Onsager's bound for 50 line charges in an anisotropic harmonic trap

50 classical line charges (or point vortices) move in a plane, each of charge q = 1. A pair at distance r has the energy −qq′ ln r, and the trap gives each particle (x² + 4y²)/2. Enclose the lowest energy E₀.

Bounds are rounded outwards (lower ones down, upper ones up). Gaps come from the printed bounds.

Onsager's idea is to smear each charge over a disc of radius a. By Newton's theorem that can only lower the repulsions, and it adds the self-energy q²(1/8 − ½ ln a). The result is a charged fluid, whose energy is convex in its density, so it can't lie below the fluid's equilibrium.

The fluid. A uniform ellipse with charge Q = 50 and semi-axes X, Y has the inner field 2Q(x/X, y/Y)/(X + Y). To cancel the trap it needs X(X + Y) = 100 and Y(X + Y) = 25. So (X + Y)² = 125, X = 8.9443 and Y = 2.2361. Its energy is Q²[3/8 − ½ ln((X + Y)/2)] = 2500[3/8 − ¼ ln(125/4)] = −1213.762.

Smearing also raises a particle's trap energy by (5/8)qa². The two costs are least at a² = (2/5)q, when the disc has the fluid's density, and then total q²(3/8 − ½ ln a). So a = 0.6325, and with the unrounded a each particle costs 0.60407. Subtracting 30.204 gives E₀ ≥ −1243.966.

The best of 300 numerical descents gives −1243.966 ≤ E₀ ≤ −1243.735. Smearing adds 5.000 to each of its second moments Σqx², which the table compares with the fluid's.
axis | fluid's edge | farthest particle | fluid's moment | crystal's | smeared crystal's
x | 8.94 | 8.36 | 1000 | 995.1 | 1000
y | 2.24 | 1.69 | 62.50 | 57.49 | 62.49

Overlapping discs account for 11.6% of the gap (uncertified, from unrounded values): 96 pairs within 1.26, the closest at 1.09. The rest is the smeared crystal's energy above the fluid's. Relative to Σq² = 50, the gap is 0.46%. Other shapes, each at its best size, do no better:
smearing | lower bound | gap
hollow rings | −1246.39 | 5.3%
Gaussian clouds | −1244.94 | 2.4%